Anticommutation bounds for the XY model in a field on a ring of 6

With Pauli matrices X, Y, Z on 6 sites, H is the sum of
4XᵢXⱼ + 2YᵢYⱼ on i–j = 1–2, 1–6, 2–3, 3–4, 4–5, 5–6
−Zᵢ on every site
Bound its lowest eigenvalue E₀.

Bounds, including those on the stars' eigenvalues, are rounded outwards (lower ones down, upper ones up). Percentages come from the printed bounds.

The 18 terms alone give E₀ ≥ −6×4 − 6×2 − 6×1 = −42. If strings P anticommute in pairs, (Σ cP)² = Σ c². Split H into such groups, and add up their minima:
  4X₁X₂ + 2Y₁Y₆ − Z₁ ≥ −√21
  2Y₁Y₂ + 4X₂X₃ − Z₂ ≥ −√21
  4X₁X₆ + 2Y₅Y₆ − Z₆ ≥ −√21
  2Y₂Y₃ + 4X₃X₄ − Z₃ ≥ −√21
  2Y₃Y₄ + 4X₄X₅ − Z₄ ≥ −√21
  2Y₄Y₅ + 4X₅X₆ − Z₅ ≥ −√21
So E₀ ≥ −6×√21 ≥ −27.496.

Or split H into stars, each with the field on a site and half of each of its bonds. Their lowest eigenvalues are at least −4.583 for {1…6}, so E₀ ≥ −27.498.

From above, take a stabilizer state with X₁X₂ = X₁X₆ = X₂X₃ = X₃X₄ = X₄X₅ = −1. Then X₅X₆ = X₁X₂·X₁X₆·X₂X₃·X₃X₄·X₄X₅ = −1. The other 12 terms average 0, as each anticommutes with one of these (Y₁Y₂ with X₁X₆, Y₁Y₆ with X₁X₂, Y₂Y₃ with X₁X₂, Y₃Y₄ with X₂X₃, Y₄Y₅ with X₃X₄, Y₅Y₆ with X₁X₆, Z₁ with X₁X₂, Z₂ with X₁X₂, …). So E₀ ≤ −6×4 = −24.

Diagonalization certifies −26.00931 ≤ E₀ ≤ −26.00930. Relative to that upper bound, the groups are 5.7% off, the stars 5.7% and the stabilizer state 7.7%. A moment bound minimizes ⟨H⟩ requiring only ⟨O†O⟩ ≥ 0, for O in the span of 1 and:
  the 18 single Paulis (10 moments after symmetry): E₀ ≥ −36.001, 38% off
  the 18 terms, knowing only which anticommute (Lovász): E₀ ≥ −27.496, 5.7% off
  the terms, with their true products (18 moments): E₀ ≥ −27.496, 5.7% off
  + all strings on a site or bond (49 moments): E₀ ≥ −26.410, 1.5% off
  + products of touching terms (63 moments): E₀ ≥ −26.021, 0.045% off
  + products of any two terms (97 moments, 0.6 s): E₀ ≥ −26.0094, <0.001% off

Uncertified means of each type of term:
term | Lovász | last relaxation | a ground state
XX | −0.873 | −0.916 | −0.916
YY | −0.436 | −0.309 | −0.309
Z | 0.218 | 0.054 | 0.054